The three lowest ³Pᵉ levels of C⁴⁺, with all forces screened at κ = 0.04

Two electrons move in continuous space around a fixed nucleus of charge 6. In atomic units,
H = p₁²/2 + p₂²/2 − 6exp(−0.04r₁)/r₁ − 6exp(−0.04r₂)/r₂ + exp(−0.04r₁₂)/r₁₂.
The ³Pᵉ sector has L = 1, even parity and antisymmetry in the positions of 1 and 2. It has no s orbitals, so its continuum starts at E∞, the screened 2p energy of C⁵⁺. Enclose its lowest levels E₁ ≤ E₂ ≤ E₃, relative to the binding energies Bₖ = E∞ − Eₖ, taking the bound on E₄ from a homotopy.

Bounds and the final ranges are rounded outwards (lower ends down, upper ends up), but Ritz values along the path to the nearest. Gaps, shortfalls and margins come from the printed numbers, unless stated otherwise.

The start. Dropping exp(−0.04r₁₂)/r₁₂ leaves H(0), two electrons in −6exp(−0.04r)/r. Counting nodes in interval arithmetic gives −4.263948291 ≤ E∞ ≤ −4.263948290. Every other orbital with l ≥ 1 lies above −1.8, and twice that exceeds E∞, so below E∞ one electron stays in 2p. Screening raises a level by between 0 and 0.24:
orbital | Coulomb | screened ≥ | Coulomb + 0.24
2p | −4.50000 | −4.26395 | −4.26000
3p | −2.00000 | −1.76973 | −1.76000
4p | −1.12500 | −0.90244 | −0.88500
5p | −0.72000 | −0.50694 | −0.48000
6p | −0.50000 | −0.29786 | −0.26000
7p | −0.36735 | −0.17727 | −0.12735
8p | −0.28125 | −0.10420 | −0.04125
Adding E∞, the lowest ³Pᵉ levels of H(0) are at least −8.5279 (2p²), −6.0337 (2p3p), −5.1664 (2p4p), −4.7709 (2p5p), −4.5619 (2p6p), −4.4413 (2p7p) and −4.3682 (2p8p).

The homotopy. H(t) = H(0) + t exp(−0.04r₁₂)/r₁₂ increases with t, so a lower bound on a level holds for all later t. Each step picks a t at which level j is still under the known bound ρ on level j + 1, and bounds level j by Temple's inequality, Eⱼ ≥ ⟨H⟩ − σ²/(ρ − ⟨H⟩), for a function of 99 terms with variance σ². It starts from H(0)'s level 7, and rounds each bound down:
t | known | ⟨H(t)⟩ | σ² | new
1 | E₇ ≥ −4.3682 | −4.37237 | 2.19e-6 | E₆ ≥ −4.3729
1 | E₆ ≥ −4.3729 | −4.45593 | 2.83e-5 | E₅ ≥ −4.4563
1 | E₅ ≥ −4.4563 | −4.59145 | 0.00183 | E₄ ≥ −4.605
So the index falls from 7 to 4, and that level's Ritz value at t = 1 is −4.6050.

The lowest Ritz values along the path, in the homotopy's space of 99 terms:
t | E₁ | E₂ | E₃ | E₄ | E₅
0 | −8.5279 | −6.0336 | −5.1664 | −4.7708 | −4.5618
0.25 | −8.2941 | −5.9012 | −5.0937 | −4.7266 | −4.5334
0.5 | −8.0653 | −5.7734 | −5.0236 | −4.6842 | −4.5063
0.75 | −7.8413 | −5.6502 | −4.9562 | −4.6437 | −4.4806
1 | −7.6221 | −5.5318 | −4.8916 | −4.6050 | −4.4562

Temple and Lehmann. Take the bound on E₄ as ρ = −4.605. No level lies between E₃ and ρ, so (H − E₃)(H + 4.605) ≥ 0. Any ψ with ⟨H⟩ < −4.605 and variance σ² then gives E₃ ≥ ⟨H⟩ − σ²/(−4.605 − ⟨H⟩). Temple's bound uses the third Rayleigh–Ritz function, and Lehmann's the function that maximizes the right-hand side, among
ψ = AP(Ω) exp(−3r₁ − 1.6r₂) + AP(Ω − 2) exp(−4.5r₁ − 4.5r₂) − (1 ↔ 2),
where wⱼ = xⱼ + iyⱼ, A = w₁z₂ − z₁w₂, and each P(n) is any polynomial of degree n in r₁, r₂, r₁₂ (absent for n < 0). The table gives the Ritz upper bound, that function's variance, the two lower bounds, and the gap from Lehmann to Ritz.
Ω | terms | Ritz | σ² | Temple | Lehmann | gap/B₃ | seconds
1 | 4 | −2.68 | 7.72 | – | – | – | 0.06
2 | 11 | −4.80 | 0.342 | −6.6 | −5.48 | 1.1 | 0.1
3 | 23 | −4.886 | 0.0292 | −4.99 | −4.901 | 0.024 | 0.2
4 | 42 | −4.89132 | 0.00280 | −4.9011 | −4.89219 | 0.0014 | 0.2
5 | 69 | −4.891608 | 1.11e-4 | −4.89200 | −4.891657 | 7.8e-5 | 0.5
6 | 106 | −4.8916166 | 6.02e-6 | −4.891638 | −4.8916210 | 7.0e-6 | 1
7 | 154 | −4.89161697 | 3.01e-7 | −4.8916181 | −4.89161747 | 8.0e-7 | 3
Up to Ω = 1 the Ritz value exceeds −4.605, so no lower bound is given. At Ω = 3, by the unrounded values, Lehmann gives up about 0.0049 in ⟨H⟩ to cut σ² from 0.0292 to 0.00538. Interval arithmetic certifies −4.89161747 ≤ E₃ ≤ −4.89161697, and the upper bound gives the scale B₃ ≈ 0.6277.

A certificate of 10 terms:
ψ = (1 − 0.9r₂ − 0.073r₁ − 0.038r₂r₁₂ + 0.0083r₁r₂² + 0.012r₂²r₁₂ + 0.027r₂⁴) A exp(−3r₁ − 1.6r₂) + (−1.5r₂² − 1.2r₁r₂ + 1.5r₂r₁₂) A exp(−4.5r₁ − 4.5r₂) − (1 ↔ 2)
has ⟨H⟩ ≈ −4.8889 and σ² ≈ 0.00521. Subtracting 0.00521/0.2839 gives E₃ ≥ −4.908, which is 0.026 B₃ short of the upper bound. Refitting without each term in turn, with unrounded coefficients, multiplies the shortfall by 24, 29, 1.9, 1.4, 1.4, 1.2, 45, 1.5, 1.7, 3.3.

Uncertified moments of three trial functions for E₃, where a cusp is the mean logarithmic slope of ψ/A at contact:
function | Ritz, Ω = 3 | Lehmann, Ω = 3 | Ritz, Ω = 7
⟨r₁⟩ = ⟨r₂⟩ | 2.527 | 2.420 | 2.651
⟨r₁₂⟩ | 4.323 | 4.117 | 4.566
⟨1/r₁₂⟩ | 0.3040 | 0.3286 | 0.2895
cusp in r₁ (Kato's value: −3) | −2.985 | −3.008 | −3.000
cusp in r₁₂ (Kato's value: 0.25) | 0.137 | 0.182 | 0.247

Level 2. The lower bound on E₃, rounded down, now serves as ρ = −4.892, with
ψ = AP(Ω) exp(−3r₁ − 2.2r₂) + AP(Ω − 2) exp(−4.5r₁ − 4.5r₂) − (1 ↔ 2).
Ω | terms | Ritz | σ² | Temple | Lehmann | gap/B₂ | seconds
1 | 4 | −5.38 | 0.453 | −6.31 | −6.21 | 0.65 | 0.05
2 | 11 | −5.5259 | 0.0439 | −5.596 | −5.542 | 0.013 | 0.1
3 | 23 | −5.53157 | 0.00292 | −5.5362 | −5.53248 | 7.2e-4 | 0.3
4 | 42 | −5.531826 | 1.20e-4 | −5.53202 | −5.531913 | 6.9e-5 | 0.5
5 | 69 | −5.5318318 | 1.04e-5 | −5.531849 | −5.531843 | 8.8e-6 | 1
6 | 106 | −5.5318320 | 1.025e-6 | −5.5318337 | −5.5318333 | 1.0e-6 | 2
At Ω = 2, by the unrounded values, Lehmann gives up about 0.0064 in ⟨H⟩ to cut σ² from 0.0439 to 0.0136. So −5.5318333 ≤ E₂ ≤ −5.5318320, and the upper bound gives the scale B₂ ≈ 1.268.

A certificate of 9 terms:
ψ = (1 − 0.134r₁ + 0.121r₁₂ − 0.673r₂² − 0.145r₂r₁₂ − 0.0383r₂⁴) A exp(−3r₁ − 2.2r₂) + (0.582 + 2.26r₂r₁₂ − 0.431r₁₂²) A exp(−4.5r₁ − 4.5r₂) − (1 ↔ 2)
has ⟨H⟩ ≈ −5.53096 and σ² ≈ 0.00372. Subtracting 0.00372/0.63896 gives E₂ ≥ −5.5368, which is 0.0039 B₂ short of the upper bound. Refitted without each term in turn, the shortfall grows by factors of 33, 2.5, 1.5, 15, 2.2, 2.8, 6.2, 2.0, 1.5.

Where the slack in E₂ is. By quadrature, each range of the larger distance holds these shares of the Ritz function's probability and variance:
max(r₁, r₂) | probability at Ω = 5 | σ² at Ω = 2 | σ² at Ω = 5
below 0.3 | < 0.1% | 12.6% | 5.9%
0.3 to 0.9 | 10.2% | 46.3% | 42.5%
0.9 to 3 | 66.6% | 30.9% | 47.0%
3 to 6 | 23.1% | 10.1% | 3.9%
above 6 | 0.1% | 0.1% | 0.7%

Level 1. The lower bound on E₂, rounded down, now serves as ρ = −5.54, with
ψ = AP(Ω) exp(−3r₁ − 3r₂) + AP(Ω − 2) exp(−6.6r₁ − 6.6r₂) − (1 ↔ 2).
Ω | terms | Ritz | σ² | Temple | Lehmann | gap/B₁ | seconds
0 | 1 | −7.58 | 0.232 | −7.70 | −7.70 | 0.036 | 0.03
1 | 3 | −7.6197 | 0.0271 | −7.633 | −7.6276 | 0.0024 | 0.05
2 | 8 | −7.62205 | 0.00171 | −7.62288 | −7.62274 | 2.1e-4 | 0.2
3 | 16 | −7.622104 | 3.26e-4 | −7.62227 | −7.62223 | 3.8e-5 | 0.3
5 | 47 | −7.6221138 | 1.10e-5 | −7.6221191 | −7.6221172 | 1.0e-6 | 0.9
So −7.6221172 ≤ E₁ ≤ −7.6221138, and the upper bound gives the scale B₁ ≈ 3.358.

A certificate of 8 terms:
ψ = (1 + 0.18r₁₂ + 0.2r₂² − 0.1r₁r₂ + 0.18r₂r₁₂ − 0.085r₁₂² − 0.071r₂²r₁₂ + 0.015r₁₂³) A exp(−3r₁ − 3r₂) − (1 ↔ 2)
has ⟨H⟩ ≈ −7.621631 and σ² ≈ 0.00167. Subtracting 0.00167/2.081631 gives E₁ ≥ −7.62244, which is 9.7e-5 B₁ short of the upper bound. Refitted without each term in turn, the shortfall grows by factors of 720, 17, 14, 6.4, 4.1, 5.0, 2.4, 2.2.

What mattered for E₁. With the space at Ω = 3 restricted in one way at a time, the unrounded bounds lie this far from the unrounded Ritz value at Ω = 5, in units of B₁:
restriction | terms | Ritz above | Lehmann below
full space | 16 | 2.6e-6 | 3.3e-5
without exp(−6.6r₁ − 6.6r₂) | 13 | 2.7e-6 | 3.5e-5
no r₁₂ in P | 8 | 0.0021 | 0.010
even powers of r₁₂ in P | 10 | 3.7e-4 | 0.0047
P linear in r₁₂ | 13 | 2.4e-5 | 3.1e-4
P quadratic in r₁₂ | 15 | 3.4e-6 | 4.9e-5

What the starting level buys:
start at t = 0 | steps in t | E₄ ≥ | margin over E₃'s upper bound, in B₃
E₄ ≥ −4.7709 | none | −4.7709 | 0.19
E₅ ≥ −4.5619 | 1 | −4.6052 | 0.46
E₆ ≥ −4.4413 | 1, 1 | −4.6051 | 0.46
E₇ ≥ −4.3682 | 1, 1, 1 | −4.605 | 0.46

What follows. One unit of energy is about 27.211 eV, and the approximate values come from the lower ends. The last 2 columns show how far each lower bound falls short of the best upper one, divided by that level's scale.
k | Bₖ | ≈ Bₖ in eV | H(0) | Lehmann
1 | 3.3581655 to 3.3581690 | 91.4 | 0.27 | 1.0e-6
2 | 1.2678837 to 1.2678851 | 34.5 | 0.40 | 1.0e-6
3 | 0.62766867 to 0.62766918 | 17.1 | 0.44 | 8.0e-7
The fourth ³Pᵉ level is bound by at most 0.35.